Proving Temple's hypothesis for ¹Σg⁺ and ³Σu⁺ in two electrons on four charges 1/3 (line with spacings R, 3R/2 and R, R = 5 bohr)

Two electrons move in the continuum around fixed point charges: X(1), X(2), X(3) and X(4) lie on a line in that order, with spacings R, 3R/2 and R, where R = 5. In atomic units Ĥ = h₁ + h₂ + 1/r₁₂, with h = −∇²/2 − (1/3)/r_X(1) − (1/3)/r_X(2) − (1/3)/r_X(3) − (1/3)/r_X(4). Energies omit the Coulomb energy among the centres, 2·(1/9)/5 + (1/9)/7.5 + 2·(1/9)/12.5 + (1/9)/17.5 ≈ 0.083. The point group is D∞h, of whose rotations about the z axis only multiples of 45° are used to sort the states. In each of the sectors ¹Σg⁺ (totally symmetric) and ³Σu⁺ (transforming like z), the levels are E₀ ≤ E₁ ≤ …, with each multiplet counted once. How much repulsion must a bound on E₁ keep for Temple's inequality to bound E₀?

Bounds are rounded outwards (lower ones and ρ down, upper ones up). Gaps and widths come from the printed numbers, and the gaps are rounded up.

For a normalized ψ of K symmetrized correlated Gaussians, λ = ⟨Ĥ⟩ is an upper bound and r = (Ĥ − λ)ψ is the residual. If λ < ρ ≤ E₁, then (Ĥ − E₀)(Ĥ − ρ) ≥ 0, which gives Temple's E₀ ≥ λ − ‖r‖²/(ρ − λ). Even with half its kinetic energy, h is certified to stay above −0.28. So with T the electrons' kinetic energy and any s > 0, Ĥ + c ≥ (T + s)/2 for c = 0.56 + s/2. Dividing the product by Ĥ + c discounts the residual's short wavelengths, and gives the weighted bound E₀ ≥ λ − μ(ρ + c)/(ρ − λ) for a certified μ ≥ 2⟨r|(T + s)⁻¹|r⟩. Both norms are rounded up far enough to cover the rounding of λ.

The states of h below −0.049 are counted by the eigenvalues above 1 of its Birman–Schwinger kernel. Expanding that in 1540 Sturmians, with a bound on the rest, shows that eigenvalue number 24 is at most 0.969, so there are only 23: 5×σg + 4×σu + 3×πu + 2×πg + δg + δu. Gaussian orbitals |i⟩ approximate those, and πu + σg + σu + πg more allow for correlation. Bounds on their residuals prove h ≥ Σ eᵢ|i⟩⟨i| − 0.049(1 − P), where P projects on all 29. These are the main ones used below, with their radius about the centre of charge, their mean inverse distance from each kind of centre (which shows where they sit) and their e:

orbital | √⟨r²⟩ | ⟨1/r_X(1)⟩ | ⟨1/r_X(2)⟩ | e
1σg | 5.98 | 0.15 | 0.25 | −0.2005
1σu | 7.30 | 0.19 | 0.22 | −0.1840
2σg | 8.67 | 0.20 | 0.16 | −0.1364
2σu | 9.7 | 0.17 | 0.19 | −0.1072
3σg | 11 | 0.09 | 0.12 | −0.0890
3σu | 14 | 0.10 | 0.09 | −0.0704
4σg | 16 | 0.09 | 0.09 | −0.0636
4σu | 19 | 0.07 | 0.08 | −0.0531

Without repulsion a configuration has its bare energy, the sum of its e. A state with an electron outside P is only known to lie above −0.2005 − 0.049 = −0.2495, a ceiling on every bound from these orbitals. Bazley's projection restores part of the repulsion: by Cauchy–Schwarz, 1/r₁₂ is at least the operator that is (Q r₁₂ Q)⁻¹ on a set Q of configurations and 0 elsewhere, so that replacement lowers every level. A bound is set either by an eigenvalue of the matrix inside Q or by something left outside. Q starts from the lowest two configurations. Each later step adds the lowest one outside if that holds the bound down, and otherwise the one that gains most at that step. The first few give a certificate: with their bare energies D on a diagonal and a rounded matrix M ≥ Q r₁₂ Q, completing squares in D + M⁻¹ − x leaves as many negative ones as there are eigenvalues below x. That is done with the exact M⁻¹ and shown rounded, without terms under 0.0005, and rounding M and x can leave it a little below the table's row for the same configurations. The conclusions use each table's last row, and not these short certificates. Each table also shows how far below λ the two bounds on E₀ fall with that ρ, rounded up.

¹Σg⁺ has 6·7/2 (σg⊗σg) + 5·6/2 (σu⊗σu) + 4·5/2 (πu⊗πu) + 3·4/2 (πg⊗πg) + 1·2/2 (δg⊗δg) + 1·2/2 (δu⊗δu) = 54 configurations. With K = 256 (110 s), λ = −0.297864860, ‖r‖² = 9.27×10⁻⁵, s = 0.1, c = 0.61 and μ = 7.90×10⁻⁸.

added to Q | its bare energy | ρ set by | ρ | ρ − λ | Temple gap | weighted gap
nothing |  | (1σu)² | −0.368 | −0.070135140 | no bound | no bound
(1σg)² | −0.2005 − 0.2005 = −0.4010 | 1σg 2σg | −0.337 | −0.039135140 | no bound | no bound
(1σu)² | −0.1840 − 0.1840 = −0.3680 | Q's matrix | −0.295 | 0.002864860 | 0.0324 | 0.000008687
1σg 2σg | −0.2005 − 0.1364 = −0.3369 | 1σu 2σu | −0.292 | 0.005864860 | 0.0159 | 0.000004284
1σu 2σu | −0.1840 − 0.1072 = −0.2912 | 1σg 3σg | −0.290 | 0.007864860 | 0.0118 | 0.000003215
1σg 3σg | −0.2005 − 0.0890 = −0.2895 | (2σg)² | −0.273 | 0.024864860 | 0.00373 | 0.000001071
(2σg)² | −0.1364 − 0.1364 = −0.2728 | 1σg 4σg | −0.265 | 0.032864860 | 0.00283 | 0.000000830
all 54 |  | ceiling | −0.250 | 0.047864860 | 0.00194 | 0.000000595

In this order it takes two configurations to lift ρ above λ. For the first three, with x = −0.213:

rows of M | rows of M⁻¹, to four decimals | diagonal of D + M⁻¹ − x
7.59  −2.81  1.83 | 0.1514  0.0414  −0.0180 | −0.0366
−2.81  9.07  −2.80 | 0.0414  0.1333  0.0331 | −0.0217
1.83  −2.80  8.98 | −0.0180  0.0331  0.1253 | 0.0014

The quadratic form is about −0.0366(v₁ − 1.130v₂ + 0.491v₃)² + 0.0250(v₂ + 0.513v₃)² + 0.0037v₃². Outside Q nothing is below 1σu 2σu at −0.2912, so E₁ ≥ −0.2912.

³Σu⁺ has 6·5 (σg⊗σu) + 4·3 (πu⊗πg) + 1·1 (δg⊗δu) = 43 configurations. With K = 256 (110 s), λ = −0.297438523, ‖r‖² = 9.05×10⁻⁵, s = 0.1, c = 0.61 and μ = 6.41×10⁻⁸.

added to Q | its bare energy | ρ set by | ρ | ρ − λ | Temple gap | weighted gap
nothing |  | 1σu 2σg | −0.321 | −0.023561477 | no bound | no bound
1σg 1σu | −0.2005 − 0.1840 = −0.3845 | 1σg 2σu | −0.308 | −0.010561477 | no bound | no bound
1σu 2σg | −0.1840 − 0.1364 = −0.3204 | Q's matrix | −0.298 | −0.000561477 | no bound | no bound
1σg 2σu | −0.2005 − 0.1072 = −0.3077 | 1σu 3σg | −0.273 | 0.024438523 | 0.00371 | 0.000000884
1σu 3σg | −0.1840 − 0.0890 = −0.2730 | 1σg 3σu | −0.271 | 0.026438523 | 0.00343 | 0.000000822
1σg 3σu | −0.2005 − 0.0704 = −0.2709 | 1σg 4σu | −0.254 | 0.043438523 | 0.00209 | 0.000000526
1σg 4σu | −0.2005 − 0.0531 = −0.2536 | ceiling | −0.250 | 0.047438523 | 0.00191 | 0.000000487

In this order it takes three configurations to lift ρ above λ. For the first three, with x = −0.228:

rows of M | rows of M⁻¹, to four decimals | diagonal of D + M⁻¹ − x
11.25  −2.95  1.70 | 0.0963  0.0222  −0.0104 | −0.0602
−2.95  11.62  −2.51 | 0.0222  0.0959  0.0196 | 0.0035
1.70  −2.51  10.36 | −0.0104  0.0196  0.1030 | 0.0233

The quadratic form is about −0.0602(v₁ − 0.369v₂ + 0.173v₃)² + 0.0251(v₃ + 0.628v₂)² + 0.0018v₂². Outside Q nothing is below 1σu 3σg at −0.2730, so E₁ ≥ −0.273.

Below, E₀ is enclosed by λ and the smallest gap. Separate Ritz calculations bound E₁ from above. The width of E₀'s enclosure is given relative to the ionization energy (the ion's ground energy, from a separate trial function, less this level's upper bound: −0.200 + 0.297 = 0.097 for ¹Σg⁺, −0.200 + 0.297 = 0.097 for ³Σu⁺).

sector | leading configurations of E₀ → E₁ (uncertified) | E₀ | width | E₁ | E₁ − E₀
¹Σg⁺ | (1σg)² (44%) → not identified | [−0.297865455, −0.297864860] | 0.00061% | [−0.25, −0.233] | [0.047, 0.065]
³Σu⁺ | 1σg 1σu (85%) → not identified | [−0.297439010, −0.297438523] | 0.00050% | [−0.25, −0.228] | [0.047, 0.070]

The lowest triplet is ³Σu⁺, as the same methods give at least −0.2495 in every other sector.